Frustrating spins 1 on a triangle with a dangling site

All 4 sites have spin s = 1. H = Σ J Sᵢ·Sⱼ over 4 bonds:
J = 2 on 2–3
J = 1 on 1–3, 3–4
J = x on 1–2
As x rises from 0, bound the first point x* at which the ground state's total spin changes.

Bounds are rounded outwards (lower ones down, upper ones up), and the intercepts and slopes of the states' lines are rounded up. Percentages come from the printed bounds.

Write H = A + xB. For x ≤ 0, Lieb–Mattis applies to the sublattices {1,2,4} and {3}, of spins 3×1 = 3 and 1, so S = 2. Let E be the lowest energy with S = 2, and F that of the other 4 sectors. Certified diagonalization (<0.1 s) gives, at x = 0:
S | multiplets | energy ≥ | slope ⟨B⟩ ≤
0 | 3 | −4.001 | 0.001
1 | 6 | −4.646 | 0.448
2 | 6 | −5.486 | 0.943
3 | 3 | −1.562 | 0.917
4 | 1 | 3.999 | 1.001

Split B into solvable pieces:
  S₁·S₂ ≥ −1×(1 + 1) = −2
So B ≥ −2. By Weyl, F ≥ −4.646 − 2x while E's state at x = 0 gives E ≤ −5.485 + 0.943x, so x* ≥ 0.839/2.943 ≥ 0.285.

E and F are concave, so they lie above their chords and below their states' lines ⟨A⟩ + x⟨B⟩. The spin holds while one of E's lines is under F's chords, and has changed once one of F's lines is under E's chords. A coarse scan first finds the spin changed at x = 1, so start there.
x = 1: E ≥ −4.602 with line −5.365 + 0.765x, and F ≥ −5.137 (S = 1) with line −4.125 − 1.011x.
  −5.485 + 0.943x minus F's chord is −0.839 at 0 and 0.595 at 1, so x* ≥ 1×0.839/1.434 ≥ 0.58.
  −4.125 − 1.011x minus E's chord is 1.361 at 0 and −0.534 at 1, so x* ≤ 1×1.361/1.895 ≤ 0.72.
x = 0.65: E ≥ −4.891 with line −5.457 + 0.873x, and F ≥ −4.812 (S = 1) with line −4.279 − 0.818x.
  [0, 0.65] is safe: at worst, at 0.65, −4.889 < −4.812.
  −5.457 + 0.873x minus F's chord is −0.07755 at 0.65 and 0.553 at 1, so x* ≥ 0.65 + 0.35×0.07755/0.63055 ≥ 0.6930.
  −4.279 − 0.818x minus E's chord is 0.0803 at 0.65 and −0.495 at 1, so x* ≤ 0.65 + 0.35×0.0803/0.5753 ≤ 0.6989.
x = 0.702: E ≥ −4.8459 with line −5.4504 + 0.8614x, and F ≥ −4.8549 (S = 1) with line −4.2506 − 0.8606x.
  −5.4504 + 0.8614x minus F's chord is −0.07849 at 0.65 and 0.0092028 at 0.702, so x* ≥ 0.65 + 0.052×0.07849/0.0876928 ≥ 0.6965.
  −4.2506 − 0.8606x minus E's chord is 0.08101 at 0.65 and −0.0088412 at 0.702, so x* ≤ 0.65 + 0.052×0.08101/0.0898512 ≤ 0.6969.

So 0.6965 ≤ x* ≤ 0.6969. The width is 0.057% of the lower end, and Weyl's bound reached 41% of that end. To first order in x, S = 0 would cross at (−4.001 + 5.486)/(0.943 − 0.001) ≈ 1.58. Classical spins start to cant near 0.667. Further diagonalization finds a ground state with S = 1 at x = 0.699 and 1; S = 0 at x = 1.5, 2, 3, 5 and 10.